Using the spin of an open shell in a 2-RDM bound: 6 electrons in 6 orbitals of the triplet BC1CN=C1[CH] with its C3–H10 and C3–H11 bonds stretched to 1.45 Å

The triplet C₄H₆BN (SMILES BC1CN=C1[CH], with its heavy atoms numbered from the left), with its C3–H10 and C3–H11 bonds stretched from 1.09 to 1.45 Å. Bond lengths in Å: N–C5 1.33; C5–C6 1.31. We keep 6 electrons in 6 localized ROHF/6-31G orbitals of the triplet, and freeze the other 36. Filled in the mean field: 1 = σ(C3–H10), 2 = π(N–C5–C6). Half filled: 3 = sp(C6), 4 = p(N) − p(C6). Empty: 5 = π*(N–C5–C6), 6 = σ*(C3–H10).

H = Σ h_pq E_pq + ½ Σ (pq|rs)(E_pq E_rs − δ_qr E_ps), where E_pq = a_p†a_q + b_p†b_q, and a and b annihilate up and down electrons. Our bounds are for this finite model, defined by these rounded integrals, with h_pq = h_qp, (pq|rs) = (qp|rs) = (rs|pq) and all others zero. Repulsion integrals under 10 were replaced by their mean field. All energies are in millihartree.
h11 = −1878, h22 = −1920, h33 = −1699, h44 = −1702, h55 = −1528, h66 = −1357, h12 = 43, h13 = 2, h14 = 53, h15 = 9, h16 = −105, h23 = 1, h24 = −46, h25 = 44, h26 = −10, h36 = 2, h45 = 7, h46 = −18, h56 = 20
(11|11) = 568, (11|22) = 186, (11|33) = 139, (11|44) = 239, (11|55) = 185, (11|66) = 552, (22|22) = 425, (22|33) = 357, (22|44) = 341, (22|55) = 439, (22|66) = 189, (33|33) = 569, (33|44) = 282, (33|55) = 392, (33|66) = 140, (44|44) = 440, (44|55) = 353, (44|66) = 242, (55|55) = 475, (55|66) = 188, (66|66) = 577
(14|14) = 16, (16|16) = 156, (23|23) = 12, (24|24) = 87, (25|25) = 106, (34|34) = 10, (35|35) = 18, (45|45) = 88, (46|46) = 15
(11|14) = 43, (11|16) = 16, (11|24) = 45, (11|25) = −12, (11|45) = 42, (11|46) = −32, (22|14) = −26, (22|16) = 22, (22|24) = −22, (22|25) = −50, (22|45) = −14, (22|46) = 23, (33|14) = −17, (33|16) = 13, (33|24) = −92, (33|25) = 58, (33|45) = −95, (33|46) = 16, (44|12) = −15, (44|14) = −38, (44|15) = −14, (44|16) = 24, (44|24) = 70, (44|25) = 21, (44|26) = 15, (44|45) = 69, (44|46) = 37, (44|56) = 14, (55|14) = −27, (55|16) = 23, (55|24) = −31, (55|25) = −44, (55|45) = −24, (55|46) = 25, (66|14) = 42, (66|16) = 10, (66|24) = 47, (66|25) = −13, (66|26) = −10, (66|45) = 44, (66|46) = −35
(12|24) = −11, (12|45) = −10, (14|16) = −21, (14|24) = −10, (14|45) = −10, (14|46) = −14, (16|46) = 27, (23|34) = −10, (23|35) = 13, (24|25) = −18, (24|45) = 83, (24|46) = 11, (24|56) = 10, (25|45) = −27, (34|35) = −13, (45|46) = 11, (45|56) = 11

How cheaply can we narrow the window on the energy E of the lowest triplet, and how much comes from its spin alone? The variational 2-RDM (two-electron reduced density matrix) lower bound, or bootstrap, is a semidefinite program. Its unknowns are the one- and two-body moments (expectation values), and it minimizes ⟨H⟩ under conditions that the true state meets. The moments that it finds, the minimizer, need not be those of any state. They can be taken real, and averaged over spin rotations. For an open shell, averaging over rotations makes the program smaller but the bound weaker. We start with the sum rules ⟨N⟩ = 6, ⟨E_pq N⟩ = 6⟨E_pq⟩ and ⟨S²⟩ = 2, and with ⟨O†O⟩ ≥ 0 for every O that removes two electrons (the P condition), adds two (Q) or moves one (G). Our plan from the start is to take the state with Sz = S in place of the average over rotations. In the first step we compare that with some cheap conditions, and then we set a target for the gap. At each later step we try further conditions, going on to larger ones, up to a limit, if none gains much. We shortlist them by their results, and from that list keep the cheapest that meets the target, or else the cheapest that gains at least three quarters as much as the best.

For orbital 1, say, α1 = a1†a1, β1 = b1†b1, α1′ = 1 − α1, n1 = E11, m1 = 2 − n1, q1 = n1 − 1, S1 is its spin, and z1, s1 and d1 project on zero, single and double occupation. A configuration lists the number of electrons in each orbital. The upper bound comes from a trial state, here the lowest triplet eigenvector, at −7018.285. Its main configurations, with their weights rounded down, are 221100 89.1%, 211110 5.5%, 021102 1.9%, 201120 1.6%, 211200 0.58%, 221010 0.51%. Numbers are computed in floating point unless they are called proved. Proved bounds are rounded outwards. Unproved energies and gains can be off by 1 in their last digit, as we round them so that they add up. Working uses the printed numbers, an expectation value given without working uses the unrounded moments, and a 0 may be a small number rounded.

Step 1. P, Q and G give −7025.337, which leaves a gap of 7.052. We show a few of the moments, rounded, in units of 10⁻⁴. We mostly pick ones that differ a lot from the trial state's, or that a test below depends on.
moment | meaning | trial state | minimizer
m2n5 | holes in π(N–C5–C6) times electrons in π*(N–C5–C6) | 1275 | 1639
S1·S3 | spin correlation of σ(C3–H10) and sp(C6) | 4 | 128
S2·S5 | spin correlation of π(N–C5–C6) and π*(N–C5–C6) | 143 | 46
S3·S4 | spin correlation of sp(C6) and orbital 4 | 2357 | 2447
S3·S6 | spin correlation of sp(C6) and σ*(C3–H10) | 4 | 129
E52² | a pair from π(N–C5–C6) to π*(N–C5–C6) | −2513 | −3068
E61² | a pair from σ(C3–H10) to σ*(C3–H10) | −2857 | −3030
Against the trial state, the minimizer changes the terms of H that move no electrons by +13.11. Among the others, it saves most on moving a pair from π(N–C5–C6) to π*(N–C5–C6) (−5.88), then a pair from σ(C3–H10) to σ*(C3–H10) (−2.71), then an electron from orbital 4 to π*(N–C5–C6) (−2.25).

In this step we search separately for inequalities that involve the total spin, and reserve up to two numbered tests for them, even if other kinds of test promise more. To find the other numbered tests, we scan thousands of simple inequalities at the minimizer, and pick a few that it breaks, favouring short ones with a large estimated gain.

(1) Let T = S3 + S6, the spin of sp(C6) and σ*(C3–H10), and R = S − T. They must couple to spin 1, so T·S = ½(S² + T² − R²) is 0 if T² = 0, and otherwise has these ranges: T² = ¾, −½ to 1; T² = 2, −1 to 2. So 2 + 4 T² − 5 T·S ≥ 0.
⟨T²⟩ = ⟨¾ s3 + ¾ s6 + 2 S3·S6⟩ = ¾(9990) + ¾(22) + 2(129) = 7767
⟨T·R⟩ = ⟨S1·S3 + S2·S3 + S3·S4 + S3·S5 + S1·S6 + S2·S6 + S4·S6 + S5·S6⟩ = 128 + 132 + 2447 + 131 + 8 + 10 + 43 + 15 = 2914
With T·S = T² + T·R, ⟨2 + 4 T² − 5 T·S⟩ = ⟨2 − T² − 5 T·R⟩ = 20000 − 7767 − 5(2914) = −2337, which is impossible. The trial state gives 145.

(2) While sp(C6) holds one electron, the other orbitals have spin ½ or 3/2, to make 1 in all. Then S3·S = ½(S² + S3² − (S − S3)²) is 1 or −½. So S3·S ≤ s3.
⟨S3·S⟩ = ⟨¾ s3 + S1·S3 + S2·S3 + S3·S4 + S3·S5 + S3·S6⟩ = ¾(9990) + 128 + 132 + 2447 + 131 + 129 = 10459.5
⟨s3 − S3·S⟩ = 9990 − 10459.5 = −469.5, which is impossible. The trial state gives 25.5.

(3) An odd number of electrons in π(N–C5–C6), orbital 4 and π*(N–C5–C6) leaves a net spin. With Y = m2 − q4 − n5 and T = S2 + S4 + S5, Y + 2Tz is odd, so its square is at least 1, and averaging over rotations gives 3Y² + 4T² ≥ 3.
⟨Y²⟩ = ⟨1 + m2 + n5 + 2 z2 − s4 + 2 d5 − 2 m2q4 − 2 m2n5 + 2 q4n5⟩ = 10000 + 1018 + 993 + 2(393) − 9597 + 2(387) − 2(166) − 2(1639) + 2(−167) = 30
⟨T²⟩ = ⟨¾ s2 + ¾ s4 + ¾ s5 + 2 S2·S4 + 2 S2·S5 + 2 S4·S5⟩ = ¾(232) + ¾(9597) + ¾(220) + 2(−357) + 2(46) + 2(−342) ≈ 6231
⟨3Y² + 4T² − 3⟩ = 3(30) + 4(6231) − 30000 = −4986, which is impossible. The trial state gives 228.

Erdahl's T1 condition is ⟨O†O + OO†⟩ ≥ 0 for any sum O of products of three annihilators. The three-body terms cancel. T2 is like T1, but for products of a creator followed by two annihilators. T2′ extends T2 by letting each of its two squares add its own single annihilators, on any of the same orbitals, to O. Braces limit O to some orbitals. Three sets in braces give the orbitals for each of O's three factors. We can ask that a few orbitals have a positive reduced density matrix, with only the electron numbers and spins that the other orbitals can complete. Its higher moments are new unknowns, shared with any other condition on those orbitals.
A condition's cost is its number of Lagrange multipliers: one for an equation or inequality, and r(r + 1)/2 for each spin block with r rows, which makes 2034 for P, Q and G. Its least eigenvalue is that of its matrix at the current minimizer, in the moments' units, with a row for each distinct product of operators. Its gain is the rise in the bound when we add it and solve again. A density matrix has a row for each allowed state. Higher moments are chosen to make the least eigenvalue as large as possible, even where kept conditions share them.
Instead of averaging over rotations, we can take the member |ψ⟩ of the multiplet with Sz = S. Its up and down moments are then separate unknowns, the sum rules say that N↑ − 4, N↓ − 2 and S₊ = Σ a_p†b_p annihilate it, and each block has one change in Sz instead of one spin.
To search for good orbitals for a type of condition, we estimate the gains of many choices, solve with up to three of the most promising, and list the best. Other candidates may just take the orbitals of a numbered test. In all we solve with 15 conditions, and list 10.
condition | cost | least eigenvalue | gain
(2) alone | 1 | – | 1.711
(3) alone | 1 | – | 2.693
(1) alone | 1 | – | 1.705
(2) for every choice of orbitals | 6 | – | 1.972
density matrix of {2,4,5} | 103 | −17 | 3.102
T2 on {2,5}†{2,4,5}{2,4,5,6} | 543 | −260 | 2.752
T1 on {1,2,4,5,6} | 875 | −232 | 4.900
T2′ on {1,2,4,5,6}†{4,5}{2,4,5} | 1395 | −297 | 3.751
T1 on {2,5,6}{1,3,4,5}{1,2,4,5,6} | 1843 | −232 | 5.643
P, Q and G for Sz = S | 5772 | – | 6.574
Taking Sz = S gains most in this table, but we put a low cap on the others' cost. Adding all of T1 instead would gain 5.976 at a cost of 2695. As planned, we take Sz = S from now on, and the gap falls to 0.478. We set a target of 0.03.

Step 2.
moment | meaning | trial state | minimizer
m1n6 | holes in σ(C3–H10) times electrons in σ*(C3–H10) | 885 | 905
m2n6 | holes in π(N–C5–C6) times electrons in σ*(C3–H10) | 46 | 234
α1 − β1 | spin density of σ(C3–H10) | 18 | 23
α3 − β3 | spin density of sp(C6) | 9974 | 9969
E61 | an electron from σ(C3–H10) to σ*(C3–H10) | −5 | −3

The negative eigenvalues of the whole T2 matrix, over spin orbitals, add up to −1834 in those units, with most weight on products of the orbitals 6†16 (5%), 4†16 (4%), 4†45 (4%) and 4†24 (3%).

(4) This tests the amplitude for moving an electron from σ(C3–H10) to σ*(C3–H10) with the T1 operators u = a1b4a6, v = a1b1a6 and w = a1b1a4, writing (u,v) for ⟨u†v + vu†⟩.
(u,u) = ⟨α1β4α6 + α1′β4′α6′⟩ = ⟨α1′ − α1′β4 − α1′α6 + β4α6⟩ = 224 − 72 − 223 + 86 = 15
(v,v) = ⟨α1β1α6 + α1′β1′α6′⟩ = ⟨α6 + α1′β1′ − α1′α6 − β1′α6⟩ = 246 + 220 − 223 − 242 = 1
(w,w) = ⟨α1β1α4 + α1′β1′α4′⟩ = ⟨α4 + α1′β1′ − α1′α4 − β1′α4⟩ = 9601 + 220 − 161 − 163 = 9497
(u,v) = ⟨−b4†b1α1′ + b4†b1α6⟩ = −(−2) + (−14) = −12
(u,w) = ⟨a6†b4†b1a4⟩ = 368
(v,w) = ⟨a6†a4 − a6†a4α1′ − a6†a4β1′⟩ = −13 − (−1) − (−10) = −2
For O = 20u + 18v − w, (O,O) = 400(15) + 324(1) + 9497 + 720(−12) − 40(368) − 36(−2) = −7467, which is impossible. The trial state gives 1847.

Spin-resolved P, Q and G count only the part of O|ψ⟩ whose spin equals its Sz = M ≥ 0. With O′ = [S₊, O] and O″ = [S₊, O′], its squared norm is ⟨O†O⟩ − ⟨O′†O′⟩/(2M + 2) + ⟨O″†O″⟩/(2(2M + 2)(2M + 3)).
We solve with 12 conditions, and list 8.
condition | cost | least eigenvalue | gain
T2 on {1,4} | 116 | −2.8 | 0.001
density matrix of {1,4,6} | 205 | – | 0.182
T2 on {1,4,6}†{1}{4,6} | 384 | −12 | 0.056
density matrices of {1,4,5}, {1,4,6} and {2,4,6} | 615 | – | 0.224
spin-resolved Q | 906 | −4.1 | 0.022
spin-resolved P | 906 | −3.3 | 0.022
T2′ on {1,4,6}†{1,4}{1,6} | 1422 | −21 | 0.129
spin-resolved G | 3960 | −18 | 0.159
We keep the density matrix of {1,4,6}, and the gap falls to 0.296.

Step 3.
moment | meaning | trial state | minimizer
m2n6 | holes in π(N–C5–C6) times electrons in σ*(C3–H10) | 46 | 141
n5n6 | electrons in π*(N–C5–C6) times electrons in σ*(C3–H10) | 45 | 138
α1 − β1 | spin density of σ(C3–H10) | 18 | 24
α6 − β6 | spin density of σ*(C3–H10) | 15 | 21
E61 | an electron from σ(C3–H10) to σ*(C3–H10) | −5 | −4

The negative eigenvalues of T1 add up to −213, led by 126 (12%), 156 (10%), 246 (10%) and 145 (8%). Those of T2 add up to −918, led by 5†25 (4%), 5†16 (3%), 2†25 (3%) and 6†16 (3%).

(5) This tests the amplitude for moving an electron from π(N–C5–C6) to σ*(C3–H10) with the T1 operators u = b1b2a6, v = b1a6b6, w = b1a5b6 and x = b1b4a5.
(u,u) = ⟨β1β2α6 + β1′β2′α6′⟩ = ⟨α6 + β1′β2′ − β1′α6 − β2′α6⟩ = 245 + 41 − 242 − 45 = −1, which is already impossible
(v,v) = ⟨β1α6β6 + β1′α6′β6′⟩ = ⟨β1′ − β1′α6 − β1′β6 + α6β6⟩ = 246 − 242 − 223 + 221 = 2
(w,w) = ⟨β1α5β6 + β1′α5′β6′⟩ = ⟨β1′ − β1′α5 − β1′β6 + α5β6⟩ = 246 − 45 − 223 + 39 = 17
(x,x) = ⟨β1β4α5 + β1′β4′α5′⟩ = ⟨β1′ − β1′β4 − β1′α5 + β4α5⟩ = 246 − 32 − 45 + 330 = 499
(u,v) = ⟨b6†b2β1′ − b6†b2α6⟩ = 5 − 9 = −4
(u,w) = ⟨−a5†b6†b2a6⟩ = −4
(u,x) = ⟨a5†b4†b2a6⟩ = −14
(v,w) = ⟨−a6†a5β1′ + a6†a5β6⟩ = −(−6) + (−8) = −2
(v,x) = ⟨−a6†b6†b4a5⟩ = −9
(w,x) = ⟨b6†b4β1′ − b6†b4α5⟩ = −46 − (−2) = −44
For O = 10u + 7v + 4w + x, (O,O) = 100(−1) + 49(2) + 16(17) + 499 + 140(−4) + 80(−4) + 20(−14) + 56(−2) + 14(−9) + 8(−44) = −981, which is impossible. The trial state gives 541.

We solve with 14 conditions, and list 10.
condition | cost | least eigenvalue | gain
(5) with any coefficients | 10 | −6.2 | 0.004
density matrix of {2,4,5} | 205 | – | 0.043
T1 on {1}{4,6}{2,5,6} | 302 | −9.4 | 0.027
T1 on {2,4,5,6} | 620 | −9.0 | 0.052
density matrices of {1,4,5}, {2,4,5}, {2,4,6} and {2,5,6} | 820 | – | 0.092
spin-resolved Q | 906 | −1.5 | 0.006
spin-resolved P | 906 | −1.2 | 0.006
T2 on {1,2,5}†{1,6}{1,4,6} | 1212 | −17 | 0.055
T2 on {2,4,5} | 1422 | −1.6 | 0.008
spin-resolved G | 3960 | −15 | 0.086
We keep the density matrices of {1,4,5}, {2,4,5}, {2,4,6} and {2,5,6}, and the gap falls to 0.204.

Step 4. The unit is now 10⁻⁵.
moment | meaning | trial state | minimizer
m1m2 | holes in σ(C3–H10) times holes in π(N–C5–C6) | 451 | 626
m2n6 | holes in π(N–C5–C6) times electrons in σ*(C3–H10) | 463 | 637
α3 − β3 | spin density of sp(C6) | 99740 | 99694
α6 − β6 | spin density of σ*(C3–H10) | 152 | 197
E61 | an electron from σ(C3–H10) to σ*(C3–H10) | −48 | −51
Against the trial state, the minimizer changes the terms of H that move no electrons by +0.420. Among the others, it saves most on moving an electron from σ(C3–H10) to σ*(C3–H10) (−0.194), then a pair from σ(C3–H10) to σ*(C3–H10) (−0.095), then an electron from π(N–C5–C6) to σ*(C3–H10) (−0.090).

The negative eigenvalues of T1 add up to −1248, led by 156 (12%), 126 (12%), 146 (9%) and 245 (8%). Those of T2 add up to −5109, led by 2†16 (4%), 5†16 (4%), 1†15 (3%) and 1†12 (3%).

We solve with 13 conditions, and list 8.
condition | cost | least eigenvalue | gain
density matrix of {1,2,5} | 205 | – | 0.012
T2′ on {2,5,6}†{6}{1,6} | 432 | −12 | 0.001
T1 on {1,2,4,6} | 620 | −23 | 0.023
spin-resolved P | 906 | −10 | 0.005
spin-resolved Q | 906 | −13 | 0.006
T2 on {1,2,4,5,6}†{6}{1,4,6} | 1370 | −81 | 0.026
T2 on {1,2,6} | 1422 | −16 | 0.001
spin-resolved G | 3960 | −172 | 0.057
We keep spin-resolved G, and the gap falls to 0.147.

Step 5.
moment | meaning | trial state | minimizer
m1m2 | holes in σ(C3–H10) times holes in π(N–C5–C6) | 451 | 646
m1q3 | holes in σ(C3–H10) times excess electrons in sp(C6) | 2 | 41
α3 − β3 | spin density of sp(C6) | 99740 | 99717
α6 − β6 | spin density of σ*(C3–H10) | 152 | 175
E61 | an electron from σ(C3–H10) to σ*(C3–H10) | −48 | −40

The negative eigenvalues of T1 add up to −823, led by 146 (10%), 245 (9%), 126 (8%) and 156 (8%). Those of T2 add up to −2957, led by 2†16 (4%), 4†16 (3%), 6†16 (3%) and 1†14 (3%).

(6) This tests the amplitude for moving an electron from σ(C3–H10) to π(N–C5–C6) with the T1 operators u = b1a3b3 and v = b2a3b3.
(u,u) = ⟨β1α3β3 + β1′α3′β3′⟩ = ⟨β1′ − β1′α3 − β1′β3 + α3β3⟩ = 2414 − 2378 − 61 + 9 = −16, which is already impossible
(v,v) = ⟨β2α3β3 + β2′α3′β3′⟩ = ⟨β2′ − β2′α3 − β2′β3 + α3β3⟩ = 6920 − 6786 − 139 + 9 = 4
(u,v) = ⟨−b2†b1 + b2†b1α3 + b2†b1β3⟩ = −(−211) + (−202) + (−17) = −8
For O = 2u + v, (O,O) = 4(−16) + 4 + 4(−8) = −92, which is impossible. The trial state gives 2.9.

We solve with 19 conditions, and list 12.
condition | cost | least eigenvalue | gain
(6) alone | 1 | – | 0.001
density matrix of {1,2,3} | 205 | – | 0.002
T2′ on {2,4,6}†{6}{1,6} | 432 | −3.4 | 0.000
T1 on {1,2,4,6} | 620 | −15 | 0.015
density matrices of {1,2,6}, {2,3,6}, {3,4,6} and {3,5,6} | 820 | – | 0.012
spin-resolved Q | 906 | −6.8 | 0.002
spin-resolved P | 906 | −4.4 | 0.003
T2 on {1,2,4,5,6}†{6}{1,4,6} | 1370 | −16 | 0.005
T2 on {2,3,6} | 1422 | −18 | 0.001
T2′ on {2,3,6} | 1896 | −18 | 0.001
T1 on {1,2,4,5,6} | 2660 | −58 | 0.101
T2′ on {1,2,4,5,6}†{6}{1,4,5,6} | 3900 | −30 | 0.016
We keep T1 on {1,2,4,5,6}, and the gap falls to 0.046.

Step 6.
moment | meaning | trial state | minimizer
s3 | sp(C6) singly occupied | 99995 | 99988
n5n6 | electrons in π*(N–C5–C6) times electrons in σ*(C3–H10) | 450 | 477
α1 − β1 | spin density of σ(C3–H10) | 182 | 192
α3 − β3 | spin density of sp(C6) | 99740 | 99725
E61 | an electron from σ(C3–H10) to σ*(C3–H10) | −48 | −46

The negative eigenvalues of T1 add up to −164, led by 133 (7%), 136 (7%), 146 (7%) and 446 (5%). Those of T2 add up to −620, led by 6†16 (4%), 4†34 (4%), 3†16 (2%) and 6†33 (2%).

We solve with 14 conditions, and list 10.
condition | cost | least eigenvalue | gain
density matrices of {1,3,4}, {1,3,6}, {2,3,6} and {3,4,6} | 820 | – | 0.004
spin-resolved Q | 906 | −0.55 | 0.001
spin-resolved P | 906 | −0.49 | 0.001
T2 on {2,3,6} | 1422 | −0.61 | 0.000
T1 on {1,2,3,4,6} | 2660 | −7.6 | 0.004
T2 on {1,2,4,5,6}†{3,4}{3,6} | 2790 | −5.4 | 0.001
T2′ on {1,2,4,5,6}†{6}{1,4,5,6} | 3900 | 0.17 | 0.000
T2 on {1,3,4,5,6}†{3,5}{2,3,4} | 7130 | −8.3 | 0.001
T2 on {1,2,4,6} | 8432 | −2.0 | 0.001
all of T1 | 8610 | −14 | 0.018
The last addition has cut the gain of T2′ on {1,2,4,5,6}†{6}{1,4,5,6} from 0.016 to 0.000. We keep all of T1, and the gap falls to 0.028.

That meets the target. All three spin-resolved conditions, in place of our additions, would leave 0.310. Leaving out each addition in turn would lose 0.001, 0.001, 0.002, 0.000 and 0.018. For comparison, P, Q and G for Sz = S would leave 0.034 with all of T1 at a cost of 8610, or 0.001 with all of T2′ at a cost of 109632.

For the conditions that we kept, the Lagrange multipliers write H as a constant plus terms with nonnegative expectation values (a sum-of-squares certificate, too long to print). Rounding them and the trial state, checking in exact arithmetic and rounding the result outwards proves −7018.314 ≤ E ≤ −7018.285.
Evaluating the certificate in the trial state shows where the remaining gap is, rounded so as to add up: 0.002 in P, 0.003 in Q, 0.002 in G, 0.001 in the density matrix of {1,4,6}, 0.002 in the density matrices of {1,4,5}, {2,4,5}, {2,4,6} and {2,5,6}, 0.007 in spin-resolved G and 0.011 in all of T1. The other condition has under 0.001.